Boundary terms in a cluster bound for the Hubbard model of poly(p-phenylene ketone)

An infinite chain of C7H4O units is modelled by one π orbital on each of the sites A, B, C, D, E, F, G (carbon); L (carbonyl oxygen). Each cell's bonds, with the far end's cell offset in brackets, are of four types:
  α: G–L, with t = 2.6
  β: A–B, A–F, C–D, D–E, with t = 2.4
  γ: B–C, E–F, with t = 2.4
  δ: D–G, G–A(1), with t = 2.2
Coordination numbers are 3 for A, D and G, 2 for B, C, E and F, and 1 for L.

  H = −Σ_bonds t T_ij + Σ_sites [(U/2) q_i² + ε q_i],

with T_ij = Σ_σ (c†_iσ c_jσ + h.c.) and q_i = n_i − 1. Here U = 8; ε = 0 on A, B, C, D, E, F and G; ε = −2.4 on L. Energies are in eV. There is n = 1 electron per site, and e is the ground-state energy per site.

Take the cluster B0 C0 D0 E0 G0 L0, with sites numbered 1 to 6 in that order. Sites are named by position, so B1 is site B of cell 1. Which equalities between the means of equivalent operators raise its lower bound on e most, starting from equal weights?

Bounds are rounded outwards (lower ones down, upper ones up). Gaps and percentages come from the printed numbers.

Averaging a ground state over the lattice's symmetries keeps its energy and gives equivalent terms equal means. The equivalent sites are A ~ D and B ~ C ~ E ~ F. So if a cluster operator h has the same total coefficient, for each type of term, as one cell of H − μ Σ q_i, then 8e = ⟨h⟩, which is at least the lowest level λ of h over all sectors of particle number and Sᶻ. Each bound has its own best μ, and a cluster's means refer to a mixture of the lowest states of h with the right density. The cluster has the bonds α 56, β 23 34, γ 12, δ 35. Equal weights give
  h = −2.6 T_56 − 4.8(T_12 + T_23 + T_34) − 4.4 T_35 + 8 q_3² + (16/3)(q_1² + q_2² + q_4²) + 4(q_5² + q_6²) − 2.4 q_6 − μ[(q_5 + q_6) + 2 q_3 + (4/3)(q_1 + q_2 + q_4)],
and e ≥ −2.1054 at μ ≈ 0.83. The largest sector has 400 states. Some of the means that should agree are (uncertified)
  q_1² 0.262, q_2² 0.303, q_4² 0.230;
  T_23 0.719, T_34 1.378;
  q_1 −0.004, q_2 −0.003, q_4 −0.025.

Upper bounds come from trial states. Uncorrelated sites, filled at random so as to minimize just the on-site terms, have energy 0. A Hartree–Fock state (local spins up to 0.33, hardly any net spin) gives e ≤ −1.3893. Matrix-product states of bond dimension 16, 40 and 100 give e ≤ −1.7061, −1.7371 and −1.7387. A gap is the distance from a lower bound to −1.7387, relative to the energy 1.7387 gained over the uncorrelated sites.

If operators O₁ and O₂ are equivalent in the lattice, a multiple of O₁ − O₂ may be added to h, and the best one forces ⟨O₁⟩ = ⟨O₂⟩. We write S_i for the spin at i, X_ij = Σ_σ (c†_iσ c_jσ + h.c.)(n_i,−σ − ½), Y_ij = Σ_σ (c†_iσ c_jσ + h.c.)(n_i,−σ − n_j,−σ)² and S_ij = ½ c†_i σ c_j + h.c. (σ being the Pauli matrices). For the five types of operator whose means disagree most, among simple ones on up to three orbitals, imposing just the most violated relation gives
  Y_34 − Y_23, with mean 0.714: e ≥ −2.0396;
  T_34 − T_23, with mean 0.659: e ≥ −2.0472;
  T_26 − T_46, with mean 0.486: e ≥ −2.0816;
  Y_26 − Y_46, with mean 0.309: e ≥ −2.0895;
  S_2·S_3 − S_3·S_4, with mean 0.295: e ≥ −2.0284.
Each step below makes such trials and keeps the best, reoptimizing all coefficients. An arrow is a translation, and ~ another symmetry.
step | O₁ | O₂ | their sites | ⟨O₁⟩, ⟨O₂⟩ before | both after | lower bound | its rise as a share of the starting gap
1 | S_2·S_3 | S_3·S_4 | C0 D0 ~ D0 E0 | −0.097, −0.392 | −0.236 | −2.0284 | 21%
2 | q_2² T_34 | q_4² T_23 | C0 D0 E0 ~ E0 C0 D0 | 0.333, 0.165 | 0.285 | −1.9942 | 9.3%
3 | S_6·S_45 | S_6·S_25 | L0 E0 G0 ~ L0 C0 G0 | 0.415, 0.102 | 0.227 | −1.9614 | 8.9%
4 | Y_26 | Y_46 | C0 L0 ~ E0 L0 | −0.167, −0.418 | −0.234 | −1.9530 | 2.3%
5 | X_45 | X_25 | E0 G0 ~ C0 G0 | 0.076, 0.007 | 0.018 | −1.9471 | 1.6%
6 | q_4² | q_1² | E0 ~ B0 | 0.274, 0.209 | 0.242 | −1.9399 | 2.0%
7 | q_2² T_35 | q_4² T_35 | C0 D0 G0 ~ E0 D0 G0 | 0.229, 0.175 | 0.200 | −1.9343 | 1.5%
8 | Y_34 | Y_23 | D0 E0 ~ C0 D0 | 0.894, 0.815 | 0.856 | −1.9317 | 0.7%
9 | q_6² T_45 | q_6² T_25 | L0 E0 G0 ~ L0 C0 G0 | 0.098, 0.047 | 0.062 | −1.9302 | 0.4%
10 | S_2·S_6 | S_4·S_6 | C0 L0 ~ E0 L0 | −0.087, −0.124 | −0.096 | −1.9284 | 0.5%
11 | q_2² T_56 | q_4² T_56 | C0 G0 L0 ~ E0 G0 L0 | 0.414, 0.385 | 0.404 | −1.9270 | 0.4%
12 | S_3·S_25 | S_3·S_45 | D0 C0 G0 ~ D0 E0 G0 | −0.186, −0.206 | −0.196 | −1.9261 | 0.2%
13 | X_23 | X_43 | C0 D0 ~ E0 D0 | −0.005, −0.029 | −0.011 | −1.9259 | 0.1%
14 | q_4² S_5·S_6 | q_2² S_5·S_6 | E0 G0 L0 ~ C0 G0 L0 | −0.124, −0.137 | −0.132 | −1.9224 | 1.0%
15 | T_26 | T_46 | C0 L0 ~ E0 L0 | −0.398, −0.421 | −0.407 | −1.9218 | 0.2%

At step 2 the largest mismatch, 0.398 between T_26 and T_46, would have gained 0.0127, against 0.0342 for the one kept. Steps 1, 2, 3, 4, 5, 7, 8, 9, 10, 11, 12, 13, 14 and 15 bring in operators that h did not contain. Rounded to three decimals, the final certificate, at μ = 0.026, adds to h
  0.488(S_2·S_3 − S_3·S_4) + 1.181(q_2² T_34 − q_4² T_23) + 0.65(S_6·S_45 − S_6·S_25) + 0.177(Y_26 − Y_46) + 0.282(X_45 − X_25) + 2.653(q_4² − q_1²) + 2.265(q_2² T_35 − q_4² T_35) + 1.457(Y_34 − Y_23) + 0.338(q_6² T_45 − q_6² T_25) + 0.714(S_2·S_6 − S_4·S_6) + 1.285(q_2² T_56 − q_4² T_56) + 1.097(S_3·S_25 − S_3·S_45) + 0.189(X_23 − X_43) + 4.432(q_4² S_5·S_6 − q_2² S_5·S_6) + 0.383(T_26 − T_46).
With 0, 1, 2, … electrons the lowest levels are about 34.61, 18.87, 4.13, −4.51, −12.25, −14.89, −15.374, −15.374, −13.80, −7.97, −0.61, 13.86, 29.39. The proved minimum gives e ≥ −15.3743/8 ≥ −1.9218.

Optimizing the weights of H's terms imposes 5 relations and gives −1.9602. Whole families, with P_ij = c†_i↑ c†_i↓ c_j↓ c_j↑ + h.c. and R_kij = c†_k↑ c†_k↓ (c_i↓ c_j↑ + c_j↓ c_i↑) + h.c., add to that:
family | more relations | lower bound | share of that gap closed
+ q_k² S_i·S_j | 12 | −1.9249 | 16%
+ S_k·S_ij | 12 | −1.9276 | 15%
+ q_k² T_ij | 12 | −1.9307 | 13%
+ T_ij | 2 | −1.9329 | 12%
+ S_i·S_j | 3 | −1.9350 | 11%
+ R_kij | 12 | −1.9371 | 10%
+ Y_ij | 3 | −1.9395 | 9.3%
+ q_k T_ij | 12 | −1.9397 | 9.3%
+ q_i q_j | 3 | −1.9456 | 6.6%
+ P_ij | 3 | −1.9511 | 4.1%
+ X_ij | 9 | −1.9539 | 2.8%
+ q_k S_i·S_j | 12 | −1.9565 | 1.7%
+ q_i q_j² | 9 | −1.9574 | 1.3%
+ q_i² q_j² | 3 | −1.9577 | 1.1%
+ q_k q_i q_j | 3 | −1.9598 | 0.2%
+ the families on up to two orbitals together | 35 | −1.9205 | 18%
+ the families on up to three orbitals together | 110 | −1.9197 | 18%
The first eight families' largest mismatches at the optimized weights are q_3² S_2·S_6 −0.008 against q_3² S_4·S_6 −0.072; S_6·S_45 0.391 against S_6·S_25 0.115; q_5² T_26 −0.088 against q_5² T_46 −0.299; T_26 −0.204 against T_46 −0.772; S_2·S_6 −0.041 against S_4·S_6 −0.229; R_236 −0.041 against R_436 −0.168; Y_26 −0.110 against Y_46 −0.519; q_6 T_45 0.200 against q_6 T_25 0.052.
The last row took 25 s from a warm start, and the 15 chosen relations reach 99% of its gain over their starting point.

The gap 0.1810 of the best bound splits among the terms of H by the difference of their uncertified means:
term | coefficient per site | mean in the bound | in the best trial state | part of the gap
q_i² on A and D | 1 | 0.3253 | 0.2961 | −0.029
q_i² on B, C, E and F | 2 | 0.2719 | 0.2688 | −0.006
q_i² on G | 0.5 | 0.2813 | 0.2878 | 0.003
q_i² on L | 0.5 | 0.2308 | 0.2430 | 0.006
q_i on L | −0.3 | 0.1109 | 0.1266 | −0.005
T_ij on α bonds | −0.325 | 1.4916 | 1.4729 | 0.006
T_ij on β bonds | −1.2 | 1.1478 | 1.0834 | 0.077
T_ij on γ bonds | −0.6 | 1.2066 | 1.1589 | 0.029
T_ij on δ bonds | −0.55 | 0.7736 | 0.5924 | 0.100

Result: −1.9197 ≤ e ≤ −1.7387 eV, a gap of 10%. The lower bound comes from adding the families on up to three orbitals together, by a separate certificate that is not shown. The best mean-field energy found, −1.3893, is too high by 0.3494 to 0.5304.